Adsorbed layer on the square lattice, with V₁, V₂ and W

The infinite square lattice consists of the integer points (x, y), with metric R² = x² + y². Each site has an occupation n = 0 or 1, and H = Σ V nᵢnⱼ + Σ W nᵢnⱼnₖ, counting each pair once, with couplings labelled by symmetry class. The particles model adatoms on the hollow sites of an fcc(100) face, ignoring any lower symmetry of the substrate. W acts on every image of the straight row (0,0), (1,0), (2,0) (2 per site).

class | R² | example | pairs per site
1 | 1 | (0,0) to (1,0) | 2
2 | 2 | (0,0) to (1,1) | 2

Bound the least energy per site E₀ at each coverage θ from 0 to 1, for (V₁, V₂, W) = (3, 1, −1), (10, 5, −3), (5, 1, 1), (8, 4, 1), (−4, 3, 1), (10, 7, 1), (12, −5, 4), (12, −4, 1) and (3, 2, 1).

With spatial averages θ = ⟨n⟩, P = ⟨nᵢnⱼ⟩ and T = ⟨nᵢnⱼnₖ⟩, the energy per site is E = 2V₁P₁ + 2V₂P₂ + 2WT. An inequality that holds in every state of a small cluster can be averaged over all the cluster's symmetry images. That makes it a linear constraint on these moments in any configuration, periodic or not. Below, a, b, c, … are the values on a cluster's sites, in order, and brackets give the classes of their pairs. Coexisting domains of two structures attain the chord between their points (θ, E). Kanamori's method proves a chord to be E₀ by writing E minus the chord as a sum of nonnegative terms.

For (3, 1, −1), E = 6P₁ + 2P₂ − 2T. A search of periodic cells suggests these structures, with moments (θ, P₁, P₂, T):
I: the empty lattice; (0, 0, 0, 0); E = 0
II: particles only at (0,0), with periods (2,0), (0,2) (4-site 2×2 cell); (1/4, 0, 0, 0); E = 0
III: particles only where x + y ≡ 0 mod 2 (2-site √2×√2 cell); (1/2, 0, 1/2, 0); E = 1
IV: vacancies only at (0,0), with periods (2,0), (0,2) (4-site 2×2 cell); (3/4, 1/2, 1/2, 1/2); E = 3
V: the full lattice; (1, 1, 1, 1); E = 6

On the straight row a (0,0), b (1,0), c (2,0) [ab, bc in class 1; abc in T], ⟨ab(1−c) + bc(1−a)⟩ = 2P₁ − 2T, so L₁ = P₁ − T ≥ 0.
Chord I–II is exact, as E = 2L₁ + 4P₁ + 2P₂ ≥ 0.
On the square a (0,0), b (1,0), c (0,1), d (1,1) [ab, ac, bd, cd in class 1; ad, bc in 2], the integer N = a+b+c+d has ⟨N⟩ = 4θ and ⟨N²⟩ = 4θ + 8P₁ + 4P₂, so (N−1)(N−2) ≥ 0 gives L₂ = 1 − 4θ + 4P₁ + 2P₂ ≥ 0.
Chord II–III is exact, as E − (4θ − 1) = 2L₁ + L₂ ≥ 0.
On the sites of L₂, N = a+b+c+d has ⟨N⟩ = 4θ and ⟨N²⟩ = 4θ + 8P₁ + 4P₂, so (N−2)(N−3) ≥ 0 gives L₃ = 3 − 8θ + 4P₁ + 2P₂ ≥ 0.
Chord III–IV is exact, as E − (8θ − 3) = 2L₁ + L₃ ≥ 0.
On (0,0), (1,1) [in class 2], L₄ = ⟨(1−a)(1−b)⟩ = 1 − 2θ + P₂ ≥ 0.
On (0,0), (1,0) [in class 1], L₅ = ⟨(1−a)(1−b)⟩ = 1 − 2θ + P₁ ≥ 0.
Chord IV–V is exact, as E − (12θ − 6) = 2L₁ + 2L₄ + 4L₅ ≥ 0.

So at chemical potential μ the ground state has θ = 1/4 for 0 < μ < 4, θ = 1/2 for 4 < μ < 8 and θ = 3/4 for 8 < μ < 12. A linear program at fixed θ also bounds E₀, starting from the range that the one-site moment leaves each term alone (Fréchet's inequalities). The table gives its bound at the θ of II, III and IV as larger clusters are admitted, and the worst gap there, relative to the 3/4 by which III beats a random arrangement with the same θ, which has E = 7/4.

θ | 1/4 | 1/2 | 3/4 | gap
each term alone (Fréchet) | −1/2 | −1 | 5/2 | 267%
plus L on ≤ 3 sites | 0 | 0 | 3 | 133%
plus L on ≤ 4 sites | 0 | 1 | 3 | 0

For (10, 5, −3), E = 20P₁ + 10P₂ − 6T. The candidates are:
I: θ = 0, E = 0
II: θ = 1/4, E = 0
VI: particles only where y ≡ 0 mod 2 (2-site cell); (1/2, 1/4, 0, 1/4); E = 7/2
IV: θ = 3/4, E = 12
V: θ = 1, E = 24

Chord I–II is exact, as E = 6L₁ + 14P₁ + 10P₂ ≥ 0.
Chord II–VI is exact, as E − (14θ − 7/2) = 6L₁ + (7/2)L₂ + 3P₂ ≥ 0.
Chord VI–IV is exact, as E − (34θ − 27/2) = 6L₁ + (7/2)L₃ + 3L₄ ≥ 0.
Chord IV–V is exact, as E − (48θ − 24) = 6L₁ + 10L₄ + 14L₅ ≥ 0.
So θ = 1/4 for 0 < μ < 14, θ = 1/2 for 14 < μ < 34 and θ = 3/4 for 34 < μ < 48. At θ = 1/2 the linear program's bound, with Fréchet's inequalities always kept, drops from 7/2 to 2 without L₁. No other single L matters there.

For (5, 1, 1), E = 10P₁ + 2P₂ + 2T. The candidates are:
I: θ = 0, E = 0
II: θ = 1/4, E = 0
III: θ = 1/2, E = 1
VII: vacancies only where x − y ≡ 0 mod 3 (3-site cell); (2/3, 1/3, 1/2, 0); E = 13/3
VIII: vacancies only where 2x − y ≡ 0 mod 5 (5-site √5×√5 cell); (4/5, 3/5, 3/5, 2/5); E = 8
V: θ = 1, E = 14

Chord I–II is exact, as E = 10P₁ + 2P₂ + 2T ≥ 0.
Chord II–III is exact, as E − (4θ − 1) = L₂ + 6P₁ + 2T ≥ 0.
Chord III–VII is exact, as E − (20θ − 9) = L₃ + 6L₅ + 2T ≥ 0.
On the sites of L₁, L₆ = ⟨b(1−a)(1−c)⟩ = θ − 2P₁ + T ≥ 0.
On the centred square a (0,−1), b (−1,0), c (0,0), d (1,0), e (0,1), add these lines, whose means follow the arrows:
  −c − 2(a + b + d + e) → −9θ
  ab + ad + be + de → 4P₂
  ace + bcd → 2T
Over 2⁵ states the least sum is −4, so L₇ = 4 − 9θ + 4P₂ + 2T ≥ 0.
Chord VII–VIII is exact, as E − ((55/2)θ − 14) = 12L₅ + L₆ + (1/2)L₇ ≥ 0.
Chord VIII–V is exact, as E − (30θ − 16) = 2L₄ + 14L₅ + 2L₆ ≥ 0.
So θ = 1/4 for 0 < μ < 4, θ = 1/2 for 4 < μ < 20, θ = 2/3 for 20 < μ < 55/2 and θ = 4/5 for 55/2 < μ < 30.

For (8, 4, 1), E = 16P₁ + 8P₂ + 2T. The candidates are:
I: θ = 0, E = 0
II: θ = 1/4, E = 0
III: θ = 1/2, E = 4
VII: θ = 2/3, E = 28/3
IX: vacancies only where 2x + y ≡ 0 mod 4 (4-site cell); (3/4, 1/2, 1/2, 3/8); E = 51/4
VIII: θ = 4/5, E = 76/5
V: θ = 1, E = 26

Chord I–II is exact, as E = 16P₁ + 8P₂ + 2T ≥ 0.
Chord II–III is exact, as E − (16θ − 4) = 4L₂ + 2T ≥ 0.
Chord III–VII is exact, as E − (32θ − 12) = 4L₃ + 2T ≥ 0.
Chord VII–IX is exact, as E − (41θ − 18) = 2L₃ + 8L₅ + L₇ ≥ 0.
Chord IX–VIII is exact, as E − (49θ − 24) = 4L₄ + 16L₅ + L₇ ≥ 0.
Chord VIII–V is exact, as E − (54θ − 28) = 8L₄ + 20L₅ + 2L₆ ≥ 0.
So θ = 1/4 for 0 < μ < 16, θ = 1/2 for 16 < μ < 32, θ = 2/3 for 32 < μ < 41, θ = 3/4 for 41 < μ < 49 and θ = 4/5 for 49 < μ < 54.

For (−4, 3, 1), E = −8P₁ + 6P₂ + 2T. The candidates are:
I: θ = 0, E = 0
VI: θ = 1/2, E = −3/2
X: vacancies only where y ≡ 0 mod 3 (3-site cell); (2/3, 1/2, 1/3, 1/3); E = −4/3
V: θ = 1, E = 0

On the sites of L₇, add:
  3c → 3θ
  −2(ac + bc + cd + ce) → −8P₁
  ab + ad + be + de → 4P₂
  ace + bcd → 2T
Over 2⁵ states the least sum is 0, so L₈ = 3θ − 8P₁ + 4P₂ + 2T ≥ 0.
Chord I–VI is exact, as E + 3θ = L₈ + 2P₂ ≥ 0.
Chord VI–X is exact, as E − (θ − 2) = 2L₄ + L₈ ≥ 0.
On (0,0), (1,0), (0,1) [ab, ac in 1; bc in 2], (b+c−a)(b+c−a−1) ≥ 0 gives L₉ = θ − 2P₁ + P₂ ≥ 0.
Chord X–V is exact, as E − (4θ − 4) = 4L₄ + 2L₆ + 2L₉ ≥ 0.
So θ = 1/2 for −3 < μ < 1 and θ = 2/3 for 1 < μ < 4. At θ = 1/2 the linear program's bound drops from −3/2 to −5/3 without L₈. No other single L matters there.

For (10, 7, 1), E = 20P₁ + 14P₂ + 2T. The candidates are:
I: θ = 0, E = 0
II: θ = 1/4, E = 0
XI: particles only where 3x + y ≡ 0, 1 mod 6 (6-site cell); (1/3, 1/12, 0, 0); E = 5/3
VI: θ = 1/2, E = 11/2
IX: θ = 3/4, E = 71/4
VIII: θ = 4/5, E = 106/5
V: θ = 1, E = 36

Chord I–II is exact, as E = 20P₁ + 14P₂ + 2T ≥ 0.
Chord II–XI is exact, as E − (20θ − 5) = 5L₂ + 4P₂ + 2T ≥ 0.
On a (0,0), b (1,0), c (2,0), d (0,1), e (1,1), f (2,1), g (1,2), add:
  −(a + c + d + e + f) − 2b → −7θ
  ab + ad + bc + be + cf − eg → 4P₁
  ae + bd + bf + ce + dg + fg → 6P₂
  beg + def → 2T
Over 2⁷ states the least sum is −2, so L₁₀ = 2 − 7θ + 4P₁ + 6P₂ + 2T ≥ 0.
Chord XI–VI is exact, as E − (23θ − 6) = 4L₂ + L₁₀ ≥ 0.
Chord VI–IX is exact, as E − (49θ − 19) = 5L₃ + L₇ ≥ 0.
Chord IX–VIII is exact, as E − (69θ − 34) = 10L₄ + 20L₅ + L₇ ≥ 0.
Chord VIII–V is exact, as E − (74θ − 38) = 14L₄ + 24L₅ + 2L₆ ≥ 0.
So θ = 1/4 for 0 < μ < 20, θ = 1/3 for 20 < μ < 23, θ = 1/2 for 23 < μ < 49, θ = 3/4 for 49 < μ < 69 and θ = 4/5 for 69 < μ < 74.

For (12, −5, 4), E = 24P₁ − 10P₂ + 8T. The candidates are:
I: θ = 0, E = 0
III: θ = 1/2, E = −5
VII: θ = 2/3, E = 3
V: θ = 1, E = 22

On a (−1,0), b (0,0), c (1,0), d (0,1) [ab, bc in 1; ad, cd in 2; abc in T], ⟨2ac(1−d) + a(1−b)(1−c) + 2d(1−a)(1−c) + c(1−a)(1−b)⟩ = 4θ − 2P₁ − 4P₂ + 2T, so L₁₁ = 2θ − P₁ − 2P₂ + T ≥ 0.
Chord I–III is exact, as E + 10θ = 5L₁₁ + 29P₁ + 3T ≥ 0.
Chord III–VII is exact, as E − (48θ − 29) = 29L₅ + 5L₁₁ + 3T ≥ 0.
Chord VII–V is exact, as E − (57θ − 35) = 35L₅ + 3L₆ + 5L₁₁ ≥ 0.
So θ = 1/2 for −10 < μ < 48 and θ = 2/3 for 48 < μ < 57.

For (12, −4, 1), E = 24P₁ − 8P₂ + 2T. The candidates are:
I: θ = 0, E = 0
III: θ = 1/2, E = −4
V: θ = 1, E = 18

Chord I–III is exact, as E + 8θ = 2L₁ + 4L₁₁ + 26P₁ ≥ 0.
Chord III–V is exact, as E − (44θ − 26) = 2L₁ + 26L₅ + 4L₁₁ ≥ 0.
So θ = 1/2 for −8 < μ < 44.

For (3, 2, 1), E = 6P₁ + 4P₂ + 2T. The candidates are:
I: θ = 0, E = 0
II: θ = 1/4, E = 0
XI: θ = 1/3, E = 1/2
XII: particles only where 2x + y ≡ 0, 1 mod 4 (4-site cell); (1/2, 1/8, 1/4, 0); E = 7/4
VII: θ = 2/3, E = 4
VIII: θ = 4/5, E = 34/5
V: θ = 1, E = 12

Chord I–II is exact, as E = 6P₁ + 4P₂ + 2T ≥ 0.
Chord II–XI is exact, as E − (6θ − 3/2) = (3/2)L₂ + P₂ + 2T ≥ 0.
On a (0,0), b (1,0), c (2,0), d (0,1), e (1,1), f (2,1), g (0,2), k (1,2), l (2,2), add:
  −(a + c + g + l) − 2(b + d + f + k) − 3e → −15θ
  ab + ad + bc + be + cf + de + dg + ef + ek + fl + gk + kl → 12P₁
  ae + bd + bf + ce + dk + eg + el + fk → 8P₂
  bek + def → 2T
Over 2⁹ states the least sum is −4, so L₁₂ = 4 − 15θ + 12P₁ + 8P₂ + 2T ≥ 0.
Chord XI–XII is exact, as E − ((15/2)θ − 2) = (1/2)L₁₂ + T ≥ 0.
On the sites of L₇, add:
  −2(a + b + d + e) − 3c → −11θ
  ac + bc + cd + ce → 4P₁
  ab + ad + be + de → 4P₂
  ace + bcd → 2T
Over 2⁵ states the least sum is −4, so L₁₃ = 4 − 11θ + 4P₁ + 4P₂ + 2T ≥ 0.
Chord XII–VII is exact, as E − ((27/2)θ − 5) = L₃ + (1/2)L₁₃ + T ≥ 0.
Chord VII–VIII is exact, as E − (21θ − 10) = 6L₅ + L₇ ≥ 0.
Chord VIII–V is exact, as E − (26θ − 14) = 4L₄ + 10L₅ + 2L₆ ≥ 0.
So θ = 1/4 for 0 < μ < 6, θ = 1/3 for 6 < μ < 15/2, θ = 1/2 for 15/2 < μ < 27/2, θ = 2/3 for 27/2 < μ < 21 and θ = 4/5 for 21 < μ < 26.

The searches whose results were kept took 0.5 s.